Proving Temple's hypothesis for ¹Σ⁺, ³Σ⁺ and ³Π in HeH₅⁵⁺ (line, R = 2 bohr)

Two electrons move in the continuum around fixed nuclei: H(1), H(2), He, H(3), H(4) and H(5) lie on a line in that order, with spacing R, where R = 2. In atomic units Ĥ = h₁ + h₂ + 1/r₁₂, with h = −∇²/2 − 1/r_H(1) − 1/r_H(2) − 2/r_He − 1/r_H(3) − 1/r_H(4) − 1/r_H(5). Energies omit the nuclear repulsion, 3·1/2 + 2·2/2 + 2·1/4 + 2·2/4 + 2·1/6 + 2/6 + 2·1/8 + 1/10 ≈ 6.017. The point group is C∞v, of whose rotations about the z axis only multiples of 45° are used to sort the states. In each of the sectors ¹Σ⁺ (totally symmetric), ³Σ⁺ and ³Π (transforming like x), the levels are E₀ ≤ E₁ ≤ …, with each multiplet counted once. How much repulsion must a bound on E₁ keep for Temple's inequality to bound E₀?

Bounds are rounded outwards (lower ones and ρ down, upper ones up). Gaps and widths come from the printed numbers, and the gaps are rounded up.

For a normalized ψ of K symmetrized correlated Gaussians, λ = ⟨Ĥ⟩ is an upper bound and r = (Ĥ − λ)ψ is the residual. If λ < ρ ≤ E₁, then (Ĥ − E₀)(Ĥ − ρ) ≥ 0, which gives Temple's E₀ ≥ λ − ‖r‖²/(ρ − λ). Even with half its kinetic energy, h is certified to stay above −7.5. So with T the electrons' kinetic energy and any s > 0, Ĥ + c ≥ (T + s)/2 for c = 15 + s/2. Dividing the product by Ĥ + c discounts the residual's short wavelengths, and gives the weighted bound E₀ ≥ λ − μ(ρ + c)/(ρ − λ) for a certified μ ≥ 2⟨r|(T + s)⁻¹|r⟩. Both norms are rounded up far enough to cover the rounding of λ.

The states of h below −1.06 are counted by the eigenvalues above 1 of its Birman–Schwinger kernel. Expanding that in 3036 Sturmians, with a bound on the rest, shows that eigenvalue number 25 is at most 0.993, so there are only 24: 10×σ + 5×π + 2×δ. Gaussian orbitals |i⟩ approximate those, and 5×σ + 2×π more, marked °, allow for correlation. Bounds on their residuals prove h ≥ Σ eᵢ|i⟩⟨i| − 1.06(1 − P), where P projects on all 33. These are the main ones used below, with their radius about the centre of charge, their mean inverse distance from each kind of centre (which shows where they sit) and their e:

orbital | √⟨r²⟩ | ⟨1/r_H(1)⟩ | ⟨1/r_H(2)⟩ | ⟨1/r_He⟩ | ⟨1/r_H(3)⟩ | ⟨1/r_H(4)⟩ | ⟨1/r_H(5)⟩ | e
1σ | 1.22 | 0.25 | 0.51 | 1.98 | 0.51 | 0.25 | 0.17 | −3.679
2σ | 2.14 | 0.21 | 0.41 | 0.51 | 0.99 | 0.53 | 0.25 | −2.566
3σ | 3.11 | 0.45 | 0.98 | 0.54 | 0.38 | 0.33 | 0.18 | −2.373
4σ | 3.53 | 0.18 | 0.24 | 0.37 | 0.56 | 0.88 | 0.55 | −2.103
1π | 2.2 | 0.23 | 0.40 | 0.62 | 0.44 | 0.26 | 0.17 | −1.929
5σ | 4.4 | 0.90 | 0.52 | 0.41 | 0.24 | 0.19 | 0.18 | −1.764
2π | 3.1 | 0.22 | 0.34 | 0.37 | 0.43 | 0.35 | 0.23 | −1.581
3π | 4.0 | 0.28 | 0.34 | 0.34 | 0.31 | 0.31 | 0.23 | −1.370
8σ | 3.8 | 0.19 | 0.29 | 0.30 | 0.35 | 0.36 | 0.22 | −1.301
4π | 4.3 | 0.20 | 0.26 | 0.33 | 0.28 | 0.29 | 0.26 | −1.179
10σ | 4.5 | 0.41 | 0.35 | 0.38 | 0.26 | 0.20 | 0.18 | −1.128
5π | 4.4 | 0.24 | 0.27 | 0.28 | 0.31 | 0.24 | 0.19 | −1.127
6π° | 3.2 | 0.21 | 0.36 | 0.45 | 0.52 | 0.30 | 0.21 | −0.843

Without repulsion a configuration has its bare energy, the sum of its e. A state with an electron outside P is only known to lie above −3.679 − 1.06 = −4.739, a ceiling on every bound from these orbitals. Bazley's projection restores part of the repulsion: by Cauchy–Schwarz, 1/r₁₂ is at least the operator that is (Q r₁₂ Q)⁻¹ on a set Q of configurations and 0 elsewhere, so that replacement lowers every level. A bound is set either by an eigenvalue of the matrix inside Q or by something left outside. Q starts from the lowest two configurations. Each later step adds the lowest one outside if that holds the bound down, and otherwise the one that gains most at that step. The first few give a certificate: with their bare energies D on a diagonal and a rounded matrix M ≥ Q r₁₂ Q, completing squares in D + M⁻¹ − x leaves as many negative ones as there are eigenvalues below x. That is done with the exact M⁻¹ and shown rounded, without terms under 0.0005, and rounding M and x can leave it a little below the table's row for the same configurations. The conclusions use each table's last row, and not these short certificates. Each table also shows how far below λ the two bounds on E₀ fall with that ρ, rounded up.

¹Σ⁺ has 15·16/2 (σ⊗σ) + 7·8/2 (π⊗π) + 2·3/2 (δ⊗δ) = 151 configurations. With K = 256 (50 s), λ = −6.284260, ‖r‖² = 0.103, s = 5, c = 17.5 and μ = 6.92×10⁻⁶.

added to Q | its bare energy | ρ set by | ρ | ρ − λ | Temple gap | weighted gap
nothing |  | 1σ 2σ | −6.245 | 0.039260 | 2.63 | 0.001984
(1σ)² | −3.679 − 3.679 = −7.358 | 1σ 2σ | −6.245 | 0.039260 | 2.63 | 0.001984
1σ 2σ | −3.679 − 2.566 = −6.245 | 1σ 3σ | −6.052 | 0.232260 | 0.444 | 0.000342
1σ 3σ | −3.679 − 2.373 = −6.052 | Q's matrix | −5.827 | 0.457260 | 0.226 | 0.000177
1σ 4σ | −3.679 − 2.103 = −5.782 | Q's matrix | −5.822 | 0.462260 | 0.223 | 0.000175
(2σ)² | −2.566 − 2.566 = −5.132 | Q's matrix | −5.820 | 0.464260 | 0.222 | 0.000175
1σ 8σ | −3.679 − 1.301 = −4.980 | Q's matrix | −5.819 | 0.465260 | 0.222 | 0.000174
all 151 |  | Q's matrix | −5.805 | 0.479260 | 0.215 | 0.000169

Dropping the repulsion already gives ρ > λ. For the first three, with x = −5.827:

rows of M | rows of M⁻¹, to four decimals | diagonal of D + M⁻¹ − x
1.114  −0.123  0.282 | 0.9258  0.0352  −0.0957 | −0.6052
−0.123  2.394  −0.310 | 0.0352  0.4256  0.0467 | 0.0076
0.282  −0.310  2.614 | −0.0957  0.0467  0.3984 | 0.1734

The quadratic form is about −0.605(v₁ − 0.058v₂ + 0.158v₃)² + 0.189(v₃ + 0.218v₂)² + 0.0006v₂². Outside Q nothing is below 1σ 4σ at −5.782, so E₁ ≥ −5.827.

³Σ⁺ has 15·14/2 (σ⊗σ) + 7·6/2 (π⊗π) + 2·1/2 (δ⊗δ) = 127 configurations. With K = 256 (42 s), λ = −5.82890, ‖r‖² = 0.135, s = 5, c = 17.5 and μ = 2.69×10⁻⁵.

added to Q | its bare energy | ρ set by | ρ | ρ − λ | Temple gap | weighted gap
nothing |  | 1σ 3σ | −6.052 | −0.22310 | no bound | no bound
1σ 2σ | −3.679 − 2.566 = −6.245 | Q's matrix | −5.857 | −0.02810 | no bound | no bound
1σ 3σ | −3.679 − 2.373 = −6.052 | 1σ 4σ | −5.782 | 0.04690 | 2.88 | 0.00673
1σ 4σ | −3.679 − 2.103 = −5.782 | Q's matrix | −5.673 | 0.15590 | 0.866 | 0.00205
1σ 5σ | −3.679 − 1.764 = −5.443 | Q's matrix | −5.665 | 0.16390 | 0.824 | 0.00195
2σ 4σ | −2.566 − 2.103 = −4.669 | Q's matrix | −5.663 | 0.16590 | 0.814 | 0.00192
1σ 10σ | −3.679 − 1.128 = −4.807 | Q's matrix | −5.662 | 0.16690 | 0.809 | 0.00191
all 127 |  | Q's matrix | −5.649 | 0.17990 | 0.751 | 0.00178

In this order it takes two configurations to lift ρ above λ. For the first three, with x = −5.674:

rows of M | rows of M⁻¹, to four decimals | diagonal of D + M⁻¹ − x
2.58  −0.25  −0.69 | 0.4082  0.0260  0.0675 | −0.1628
−0.25  2.70  0.47 | 0.0260  0.3798  −0.0402 | 0.0018
−0.69  0.47  3.99 | 0.0675  −0.0402  0.2670 | 0.1590

The quadratic form is about −0.163(v₁ − 0.160v₂ − 0.415v₃)² + 0.187(v₃ − 0.157v₂)² + 0.0013v₂². Outside Q nothing is below 1σ 5σ at −5.443, so E₁ ≥ −5.674, against the table's −5.673.

³Π has 15·7 (σ⊗π) + 7·2 (π⊗δ) = 119 configurations. With K = 256 (79 s), λ = −5.11359, ‖r‖² = 0.0917, s = 5, c = 17.5 and μ = 2.61×10⁻⁵. This ψ also reaches ³Φ, which Bazley's bound puts above −4.739.

added to Q | its bare energy | ρ set by | ρ | ρ − λ | Temple gap | weighted gap
nothing |  | 1σ 2π | −5.260 | −0.14641 | no bound | no bound
1σ 1π | −3.679 − 1.929 = −5.608 | Q's matrix | −5.153 | −0.03941 | no bound | no bound
1σ 2π | −3.679 − 1.581 = −5.260 | 1σ 3π | −5.049 | 0.06459 | 1.42 | 0.00504
1σ 3π | −3.679 − 1.370 = −5.049 | Q's matrix | −4.944 | 0.16959 | 0.541 | 0.00194
1σ 4π | −3.679 − 1.179 = −4.858 | Q's matrix | −4.941 | 0.17259 | 0.532 | 0.00190
1σ 6π° | −3.679 − 0.843 = −4.522 | Q's matrix | −4.938 | 0.17559 | 0.523 | 0.00187
1σ 5π | −3.679 − 1.127 = −4.806 | Q's matrix | −4.936 | 0.17759 | 0.517 | 0.00185
all 119 |  | Q's matrix | −4.929 | 0.18459 | 0.497 | 0.00178

In this order it takes two configurations to lift ρ above λ. For the first three, with x = −4.946:

rows of M | rows of M⁻¹, to four decimals | diagonal of D + M⁻¹ − x
2.21  −0.20  0.44 | 0.4646  0.0218  −0.0509 | −0.1974
−0.20  3.21  −0.45 | 0.0218  0.3178  0.0349 | 0.0038
0.44  −0.45  3.82 | −0.0509  0.0349  0.2718 | 0.1688

The quadratic form is about −0.197(v₁ − 0.110v₂ + 0.258v₃)² + 0.182(v₃ + 0.161v₂)² + 0.0015v₂². Outside Q nothing is below 1σ 4π at −4.858, so E₁ ≥ −4.946, against the table's −4.944.

Below, E₀ is enclosed by λ and the smallest gap. Separate Ritz calculations bound E₁ from above. The width of E₀'s enclosure is given relative to the ionization energy (the ion's ground energy, from a separate trial function, less this level's upper bound: −3.675 + 6.284 = 2.609 for ¹Σ⁺, −3.675 + 5.828 = 2.153 for ³Σ⁺, −3.675 + 5.113 = 1.438 for ³Π).

sector | leading configurations of E₀ → E₁ (uncertified) | E₀ | width | E₁ | E₁ − E₀
¹Σ⁺ | (1σ)² (89%) → 1σ 2σ (78%) | [−6.284429, −6.284260] | 0.0065% | [−5.805, −5.786] | [0.479, 0.499]
³Σ⁺ | 1σ 2σ (88%) → 1σ 3σ (87%) | [−5.83068, −5.82890] | 0.083% | [−5.649, −5.632] | [0.179, 0.199]
³Π | 1σ 1π (90%) → 1σ 2π (87%) | [−5.11537, −5.11359] | 0.12% | [−4.929, −4.917] | [0.184, 0.199]

The lowest triplet is ³Σ⁺, as the same methods give ³Π ≥ −5.11537 and at least −4.739 in every other sector.